Two bosons in a one-dimensional trap with a point barrier

Two identical bosons A of mass 1 move on a continuous line, each in a harmonic trap with ħ = ω = 1, at whose centre sits a fixed point barrier B. Pairs repel by gδ(x − x′), with g(AA) = 0.5 and g(AB) = 0.5. E is the lowest level of even parity.

Bounds are rounded outwards (lower ones down, upper ones up). Gaps come from the printed numbers.

In mass-scaled coordinates this is a plane oscillator, where a pair of reduced mass μ makes a δ line of strength γ = g√μ: 0.5√(1/2) = 0.35355 for AA and 0.5√1 = 0.50000 for AB. Each ordering fills a wedge of angle φ, with cos²φ = (1/2) × 1/1² = 1/2 (45.00°) for AAB and φ = 90° for ABA. Free levels are 1, 3, 3, 5, 5, 5, 7, 7, …, and hard cores on all three pairs give 1 + 180°/90.00° in ABA, so 1 ≤ E ≤ 3.

In the free state with (0, 0) quanta along and across AA, √π V = 0.35355 + 2 × 0.50000 ≈ 1.354, so first order estimates 1 + 1.354/√π = 1.764.

Weinstein weakens each line by letting it act on only n Hermite modes. With G their free resolvent, each negative eigenvalue of 1/γ + G(ε) is a level lifted above ε. Take ε = 1.59 and the mode exp(−x²/2), which leaves 1.09 for the motion across. On one line G = Γ(−0.295)/2Γ(0.205) = −0.48894. Between lines √π G = Σⱼ C(2j, j) 4⁻ʲ cos²ʲφ/(2j + 1 − ε):
AA and AB: −1/0.59 + (1/4)/1.41 + (3/32)/3.41 + (5/128)/5.41 + (35/2048)/7.41 + …, so the whole series gives G = −0.83458
AB and the other AB: −1/0.59, so G = −0.95625.
On AA and the normalized sum of the AB modes (whose coupling to AA gains √2), 1/γ + G = [[2.82843 − 0.48894, −1.18027], [−1.18027, 2.00000 − 0.48894 − 0.95625]], with eigenvalues −0.032 and 2.93. Of one free level under 1.59, none can stay, so E ≥ 1.59. At 1.64, [[2.423, −1.069], [−1.069, 0.713]] lifts zero of one, too few.

Rayleigh–Ritz with polynomials in each wedge's polar coordinates gives upper bounds. Gaps are relative to the shift from 1, about 0.615.
n | trial functions | lower | upper | gap | time
1 | 6 | 1.596 | 1.617 | 3.4% | 40 ms
2 | 15 | 1.6116 | 1.6150 | 0.55% | 40 ms
4 | 45 | 1.61405 | 1.61487 | 0.13% | 50 ms
8 | 91 | 1.61462 | 1.61487 | 0.041% | 70 ms
16 | 191 | 1.614786 | 1.614864 | 0.013% | 0.17 s
32 | 305 | 1.614837 | 1.614864 | 0.0044% | 0.39 s
So 1.614837 ≤ E ≤ 1.614864. Eight modes give 1.466 without AA (whose trial ⟨V⟩ is 0.126) and 1.174 without AB (whose trial ⟨V⟩ is 0.362).

The same methods enclose the other low levels of this symmetry.
level | free | bounds (lower at n = 8) | all cores hard
second | 3 | [3.136956, 3.136965] | 1 + 180°/45.00° ≈ 5.000 in AAB
third | 3 | [3.50357, 3.50397] | 3 + 180°/90.00° ≈ 5.000 in ABA
fourth | 5 | [5.118930, 5.118945] | 3 + 180°/45.00° ≈ 7.000 in AAB
fifth | 5 | [5.383933, 5.383965] | 5 + 180°/90.00° ≈ 7.000 in ABA
sixth | 5 | [5.44563, 5.44613] | 1 + 540°/90.00° ≈ 7.000 in ABA

Scaling all couplings:
g(AA), g(AB) | lower at n = 16 | upper
0.05, 0.05 | 1.0746578 | 1.0746581
0.25, 0.25 | 1.341703 | 1.341719
1, 1 | 2.00957 | 2.00982
5, 5 | 2.77574 | 2.77602